When does the finite-range well (1 − 2r²)² first bind in the d wave? Pointwise and averaged bounds

Take H = −∇² − g v(r) (ħ = 1, mass ½) in the continuum in three dimensions, with v(r) = (1 − 2r²)² for r < 1 and v = 0 beyond. Bound states with ℓ = 2 appear at g = g₁, g₂, …. Write the radial function at zero energy as r²f, and bound g₁ by iterating from f₀ = 1. Compare the start 1 − 5r²/7, and the case of ℓ = 3.

Bounds are rounded outwards (lower ones down, upper ones up), and Temple's parameter ρ is rounded down. Errors and gaps come from the printed numbers.

Let h = Gf be the bounded solution of −h″ − 6h′/r = v f on r ≤ 1 with h′(1) = −5h(1), which joins on to the radial function 1/r³ outside. G has a positive kernel and eigenvalues 1/gⱼ, so g₁ lies between the extremes of f/Gf for any positive f (Collatz–Wielandt). Put fₙ₊₁ = Gfₙ.

v f₀ = 1 − 4r² + 4r⁴
f₁ = 1/30 − r²/14 + r⁴/9 − 2r⁶/33
f₀/f₁ has its minimum 1/(1/30) = 30 at r = 0, and has its maximum 1/(43/3465) = 3465/43 ≈ 80.581 at r = 1.
v f₁ = 1/30 − 43r²/210 + 167r⁴/315 − 548r⁶/693 + 68r⁸/99 − 8r¹⁰/33
f₂ = 289/415800 − r²/420 + 43r⁴/7560 − 167r⁶/20790 + 137r⁸/18018 − 34r¹⁰/7425 + 2r¹²/1683
f₁/f₂ has its minimum (1/30)/(289/415800) = 13860/289 ≈ 47.958 at r = 0, and has its maximum (43/3465)/(38/208845) = 28509/418 ≈ 68.203 at r = 1. Then f₃ and f₄ are found in the same way, but not written out.

G is symmetric, so aᵢ₊ⱼ = ∫₀¹ r⁶ v fᵢ fⱼ dr depends only on i + j, and each aₖ/aₖ₊₁ is a Rayleigh quotient above g₁.
a₀ = 1/7 − 4/9 + 4/11 = 43/693 ≈ 0.06204906
a₁ = 1/210 − 43/1890 + 167/3465 − 548/9009 + 68/1485 − 8/561 = 38/41769 ≈ 0.0009097656, a₀/a₁ = 28509/418 ≈ 68.20335
a₂ ≈ 0.0000135034873, a₁/a₂ ≈ 67.37264
a₃ ≈ 2.00912326×10⁻⁷, a₂/a₃ ≈ 67.21085
a₄ ≈ 2.99172487×10⁻⁹, a₃/a₄ ≈ 67.15602

Temple's inequality needs a number ρ ≤ g₂. Here Tr G = ∫₀¹ r v dr/5 = 1/30 ≈ 0.033333, so g₁ ≤ a₁/a₂ ≤ 67.38 gives g₂ ≥ 1/(1/30 − 1/67.38) ≥ 54, which is no use, being below g₁. Likewise Tr G² = 29/103950 ≈ 0.00027898 gives g₂ ≥ 130. With ρ = 130, g₁ ≥ (ρaₖ₊₁ − aₖ)/(ρaₖ₊₂ − aₖ₊₁) if the numerator is positive, and k = 0 gives about 0.0562205/0.000845688. The row for fₙ gives the extremes of fₙ₋₁/fₙ, and then Temple's lower and Rayleigh's upper bound from the unrounded moments up to a₂ₙ, each pair with its relative gap.

iterate | least ratio | greatest | gap/g₁ | Temple | Rayleigh | gap/g₁
f₁ | 30.0 | 80.6 | 75% | 66.47 | 67.38 | 1.4%
f₂ | 47.9 | 68.3 | 30% | 67.097 | 67.157 | 0.089%
f₃ | 57.7 | 67.38 | 14% | 67.1136 | 67.1240 | 0.015%
f₄ | 62.7 | 67.211 | 6.7% | 67.11591 | 67.1179 | 0.0030%

A validated node count gives 67.11644 < g₁ < 67.11645, and g₂ ≈ 153.1. Measured from the middle of that interval, the last step divided the least ratio's error by 2.1 and Rayleigh's by 5.2.

Starting instead from f₀ = 1 − 5r²/7:
v f₀ = 1 − 33r²/7 + 48r⁴/7 − 20r⁶/7
f₁ = 3/140 − r²/14 + 11r⁴/84 − 8r⁶/77 + 5r⁸/182
f₀/f₁ has its minimum 1/(3/140) = 140/3 ≈ 46.667 at r = 0, and has an interior maximum just below 91.1 at r ≈ 0.65.
v f₁ = 3/140 − 11r²/70 + 211r⁴/420 − 211r⁶/231 + 5807r⁸/6006 − 526r¹⁰/1001 + 10r¹²/91
f₂ = 2179/6306300 − 3r²/1960 + 11r⁴/2520 − 211r⁶/27720 + 211r⁸/24024 − 5807r¹⁰/900900 + 263r¹²/102102 − 5r¹⁴/12103
f₁/f₂ has its minimum (3/140)/(2179/6306300) = 135135/2179 ≈ 62.017 at r = 0, and has an interior maximum just below 70.5 at r ≈ 0.50.
a₀ = 1/7 − 38/63 + 501/539 − 380/637 + 20/147 = 548/63063 ≈ 0.008689723
a₁ = 18328/142585443 ≈ 0.0001285405, a₀/a₁ = 309757/4582 ≈ 67.60301
a₂ ≈ 1.9134084×10⁻⁶, a₁/a₂ = 188377475/2804121 ≈ 67.17880
So a₁/a₂ gives g₁ ≤ 67.179, an error of 0.093% instead of 0.39%, and f₁/f₂ lies between 62.0 and 70.5, a gap of 13% instead of 30%.

For ℓ = 3, the radial function is r³f, −h″ − 8h′/r = v f with h′(1) = −7h(1), and aᵢ₊ⱼ = ∫₀¹ r⁸ v fᵢ fⱼ dr. From f₀ = 1:
v f₀ = 1 − 4r² + 4r⁴
f₁ = 1/42 − r²/18 + r⁴/11 − 2r⁶/39
f₀/f₁ has its minimum 1/(1/42) = 42 at r = 0, and has its maximum 1/(71/9009) = 9009/71 ≈ 126.89 at r = 1.
v f₁ = 1/42 − 19r²/126 + 283r⁴/693 − 820r⁶/1287 + 244r⁸/429 − 8r¹⁰/39
f₂ = 2603/7567560 − r²/756 + 19r⁴/5544 − 283r⁶/54054 + 41r⁸/7722 − 122r¹⁰/36465 + 2r¹²/2223
f₁/f₂ has its minimum (1/42)/(2603/7567560) = 180180/2603 ≈ 69.220 at r = 0, and has its maximum (71/9009)/(4666/61108047) = 481593/4666 ≈ 103.21 at r = 1.
a₀ = 1/9 − 4/11 + 4/13 = 71/1287 ≈ 0.05516706
a₁ = 1/378 − 19/1386 + 283/9009 − 164/3861 + 244/7293 − 8/741 = 4666/8729721 ≈ 0.0005344959, a₀/a₁ = 481593/4666 ≈ 103.2132
a₂ ≈ 5.257269×10⁻⁶, a₁/a₂ ≈ 101.6680
a₃ ≈ 5.180761×10⁻⁸, a₂/a₃ ≈ 101.4768
a₄ ≈ 5.107116×10⁻¹⁰, a₃/a₄ ≈ 101.4420
Tr G² = 229/1891890 ≈ 0.00012104 and g₁ ≤ a₁/a₂ ≤ 101.7 allow ρ = 202. Temple's quotient at f₂ is about (5.207868×10⁻⁶)/(5.135613×10⁻⁸), so the moments give 101.406 ≤ g₁ ≤ 101.443, while f₁/f₂ lies between 69 and 103.3. These gaps are 0.036% and 34% of the node count's g₁ ≈ 101.43.